Barta and Temple with polynomials for a linear-plus-quadratic potential in a ball

(a) A particle in the unit ball, with ψ = 0 on the boundary, has H = −∇² + V with V = 8r − 12r² (ħ²/2m = 1). E₀ is its lowest energy. Enclose E₀.
(b) As in (a), with V = 8r − 20r².

Bounds are rounded outwards (lower ones down, upper ones up), the second level without V is rounded down, and energy variances are rounded up. Gaps and percentages come from the rounded numbers as printed.

(a) The ground state has no node, so work among radial states. Here ∇²ψ = ψ″ + 2ψ′/r, with weight r².

If ψ > 0 inside, Barta's inequality gives E₀ ≥ inf U, where U = Hψ/ψ.

For ψ = (1 − r)(1 + 2r/7) = 1 − 5r/7 − 2r²/7, Hψ = 10/(7r) + 12/7 + 8r − 124r²/7 + 44r³/7 + 24r⁴/7, and
  r(1 − r)(7 + 2r)(U − 9) = 10 − 51r + 101r² − 106r³ + 44r⁴ + 24r⁵ = (r − 1/2)²[(r − 1/3)²(84 + 24r) + 92/3 + 28r/3] ≥ 0
so E₀ ≥ 9.

For ψ = (1 − r)(1 + r − 4r²/5) = 1 − 9r²/5 + 4r³/5, Hψ = 54/5 − 8r/5 − 12r² − 72r³/5 + 28r⁴ − 48r⁵/5, and
  (1 − r)(5 + 5r − 4r²)(U − 10) = 4 − 8r + 30r² − 112r³ + 140r⁴ − 48r⁵ = (r − 2/3)²[r²(76 − 48r) + 32r/3 + 218/27] + (64/27)(r − 5/12)² ≥ 0
so E₀ ≥ 10.

Without V the second level of this sector is 4π² > 39. As
  V + 4 = 4 + 8r − 12r² = (1 − r)(4 + 12r) ≥ 0
H's second level is E₁ ≥ 39 − 4 = 35 = ρ. If E₁ ≥ ρ, then (H − E₀)(H − ρ) ≥ 0, so a state of mean energy η < ρ and variance σ² gives Temple's bounds η − σ²/(ρ − η) ≤ E₀ ≤ η.

For ψ = 1 − 2r² + r³, (H − 10)ψ = 2 − 4r + 8r² − 26r³ + 32r⁴ − 12r⁵. Averaging over the normalized measure, ⟨rⁿ⟩ = 3/(n + 3). Then
  ‖ψ‖² = ⟨1 − 4r² + 2r³ + 4r⁴ − 4r⁵ + r⁶⟩ = 1 − 12/5 + 1 + 12/7 − 3/2 + 1/3 = 31/210
  (ψ, (H − 10)ψ) = ⟨2 − 4r + 4r² − 16r³ + 12r⁴ + 48r⁵ − 90r⁶ + 56r⁷ − 12r⁸⟩ = 2 − 3 + 12/5 − 8 + 36/7 + 18 − 30 + 84/5 − 36/11 = 27/385
  ‖(H − 10)ψ‖² = ⟨4 − 16r + 48r² − 168r³ + 400r⁴ − 720r⁵ + 1284r⁶ − 1856r⁷ + 1648r⁸ − 768r⁹ + 144r¹⁰⟩ = 4 − 12 + 144/5 − 84 + 1200/7 − 270 + 428 − 2784/5 + 4944/11 − 192 + 432/13 = 114/1001
so η = 10 + (27/385)/(31/210) = 3572/341 and σ² = (114/1001)/(31/210) − (162/341)² < 0.546. Thus E₀ ≥ 3572/341 − 0.546/(35 − 3572/341) > 10.4528.

So 10.4528 ≤ E₀ ≤ 10.4751, a gap of 0.23% of the kinetic energy (9.89). Numerically (uncertified) E₀ ≈ 10.45678. On the same scale the lower bounds 9.0000, 10.0000 and 10.4528 miss it by 15%, 4.6% and 0.040%, and the upper by 0.19%.

(b) For ψ = (1 − r)(1 + 2r/3) = 1 − r/3 − 2r²/3, Hψ = 2/(3r) + 4 + 8r − 68r²/3 + 4r³/3 + 40r⁴/3, and
  r(1 − r)(3 + 2r)(U − 20/3) = 2 − 8r + 92r²/3 − 164r³/3 + 4r⁴ + 40r⁵ = (r − 3/5)²[(38/3)(r − 5/19)² + 118r²/3 + 40r³] + (1458/475)(r − 20/27)² ≥ 0
so E₀ ≥ 20/3 > 6.666.

As
  V + 12 = 12 + 8r − 20r² = (1 − r)(12 + 20r) ≥ 0
H's second level is E₁ ≥ 39 − 12 = 27 = ρ.

For ψ = 1 + r/2 − 5r²/2 + r³, (H − 8)ψ = −1/r + 7 − 8r + 4r² − 38r³ + 58r⁴ − 20r⁵. Averaging over the normalized measure, ⟨rⁿ⟩ = 3/(n + 3). Then
  ‖ψ‖² = ⟨1 + r − 19r²/4 − r³/2 + 29r⁴/4 − 5r⁵ + r⁶⟩ = 1 + 3/4 − 57/20 − 1/4 + 87/28 − 15/8 + 1/3 = 181/840
  (ψ, (H − 8)ψ) = ⟨−1/r + 13/2 − 2r − 37r²/2 − 9r³ + 21r⁴ + 108r⁵ − 193r⁶ + 108r⁷ − 20r⁸⟩ = −3/2 + 13/2 − 3/2 − 111/10 − 9/2 + 9 + 81/2 − 193/3 + 162/5 − 60/11 = 2/165
  ‖(H − 8)ψ‖² = ⟨1/r² − 14/r + 65 − 120r + 196r² − 712r³ + 1476r⁴ − 1512r⁵ + 2228r⁶ − 4568r⁷ + 4884r⁸ − 2320r⁹ + 400r¹⁰⟩ = 3 − 21 + 65 − 90 + 588/5 − 356 + 4428/7 − 567 + 2228/3 − 6852/5 + 1332 − 580 + 1200/13 = 1018/1365
so η = 8 + (2/165)/(181/840) = 16040/1991 and σ² = (1018/1365)/(181/840) − (112/1991)² < 3.46. Thus E₀ ≥ 16040/1991 − 3.46/(27 − 16040/1991) > 7.873.

So 7.873 ≤ E₀ ≤ 8.057, a gap of 1.8% of the kinetic energy (10.0). Numerically (uncertified) E₀ ≈ 8.0433. On the same scale the lower bounds 6.666 and 7.873 miss it by 14% and 1.7%, and the upper by 0.14%.